Bounds on the magnetization curve of the spin-1/2 Heisenberg antiferromagnet on the stacked honeycomb lattice, J = (1, 1/4)

Spins 1/2 sit on the infinite stacked honeycomb lattice (identical layers directly above each other). Its 3D cell has two sites (A1, A2), and A2(−1,0,0) is A2 shifted by (−1,0,0) cells. Each cell's five bonds form two symmetry classes:
class 1, J₁ = 1: A1–A2, A1–A2(−1,0,0), A1–A2(0,−1,0) (in a layer, making sheets)
class 2, J₂ = 1/4: A1–A1(0,0,1), A2–A2(0,0,1) (between layers, making chains)
H = Σ J Sᵢ·Sⱼ − h Σ Sᶻᵢ counts each bond once, with ħ = 1. Bound the ground-state energy per site e at every h ≥ 0, and the field h* at which all spins become polarized.

Decimal bounds and ranges are rounded outwards (lower ends down, upper ends up). Gaps and the trial energy's size come from the rounded bounds.

Let c₁, c₂ be the mean of ⟨S·S⟩ over each class, and m that of ⟨Sᶻ⟩. Then e = (3/2)c₁ + (1/4)c₂ − hm. A piece with total spin T has Tᶻ ≤ T, so any rising line under its levels, plotted against T, is an operator inequality in Tᶻ. Averaged over the piece's symmetry copies, it holds for these means in any state. S₁, S₂, … are a piece's spins as listed, and a sum of spins shares its letter with its quantum number.

The bond A1–A2 has levels −3/4, 1/4 at T = 0, 1, so c₁ ≥ max[−3/4, 2m − 3/4].
The bond A1–A1(0,0,1) likewise gives c₂ ≥ max[−3/4, 2m − 3/4].
(a) On the four-arm star {A1, A2, A1(0,0,1), A2(−1,0,0), A2(0,−1,0)}, K = S₂+S₃+S₄+S₅ and T = S₁+K give S₁·K = (1/2)T(T+1) − (1/2)K(K+1) − 3/8. Its lowest level for each T is −1, −3/2, 1 at T = 1/2, 3/2, 5/2, and Tᶻ averages to 5m. So
  3c₁ + c₂ ≥ max[−3/2, (25/2)m − 21/4].
(b) On the three-arm star {A1, A2, A2(−1,0,0), A2(0,−1,0)}, K = S₂+S₃+S₄ and T = S₁+K give S₁·K = (1/2)T(T+1) − (1/2)K(K+1) − 3/8. Its lowest level for each T is −3/4, −5/4, 3/4 at T = 0, 1, 2, and Tᶻ averages to 4m. So
  3c₁ ≥ max[−5/4, 8m − 13/4].

Minimizing e under these, with c₁ ≤ 1/4, c₂ ≤ 1/4 and |m| ≤ 1/2, gives a broken line:
h | optimal c₁, c₂ | optimal m | e ≥
0 to 3/2 | −5/12, −1/4 | 1/6 | −11/16 − (1/6)h
3/2 to 7/2 | −3/8, −3/8 | 3/16 | −21/32 − (3/16)h
above 7/2 | 1/4, 1/4 | 1/2 | 7/16 − (1/2)h
As e is concave in h, and its slope is at least −1/2, only the corners need proof, each by a positive combination of the inequalities:
  h = 0: e = (1/4)(3c₁ + c₂) + (3/4)c₁ ≥ −3/8 − 5/16 = −11/16
  h = 3/2: e = (3/4)(c₁ − 2m) + (1/4)(3c₁ + c₂) ≥ −9/16 − 3/8 = −15/16
  h = 7/2: e = (3/2)(c₁ − 2m) + (1/4)(c₂ − 2m) ≥ −9/8 − 3/16 = −21/16

Trial states give upper bounds. In the cone state the spins have azimuth 0° at A1, 180° at A2, advancing by 0°, 0° and 180° per cell along the axes, and one polar angle θ. So e ≤ −(7/16) sin²θ + (7/16) cos²θ − (1/2)h cos θ, which is least at cos θ = (2/7)h, up to 1.
State 1 has all spins up: c₁ = 1/4, c₂ = 1/4 and m = 1/2, so e ≤ 7/16 − (1/2)h.

The pieces are added one at a time below. Gaps are relative to 0.437, the size of the trial energy at h = 0. The last column is what the inequalities allow once e is at most the trial energy, before that is rounded.
h | e ≥ from bonds | with (a) | with (b) | e ≤ | gap | m over its saturated value
0 | −1.313 | −0.813 | −0.688 | −0.437 (cone) | 57% | ≤ 0.50
0.5 | −1.313 | −0.855 | −0.771 | −0.455 (cone) | 72% | ≤ 0.58
1 | −1.313 | −0.896 | −0.855 | −0.508 (cone) | 79% | ≤ 0.65
1.5 | −1.313 | −0.938 | −0.938 | −0.598 (cone) | 78% | ≤ 0.72
2 | −1.313 | −1.032 | −1.032 | −0.723 (cone) | 71% | 0.03 to 0.79
2.5 | −1.313 | −1.125 | −1.125 | −0.883 (cone) | 55% | 0.15 to 0.86
3 | −1.313 | −1.219 | −1.219 | −1.080 (cone) | 32% | 0.26 to 0.93

Above h = 7/2 the lower bound equals the polarized state's energy, so h* ≤ 7/2 = 3.5. The cone is lower than that state up to h = 7/2. So h* = 7/2 exactly.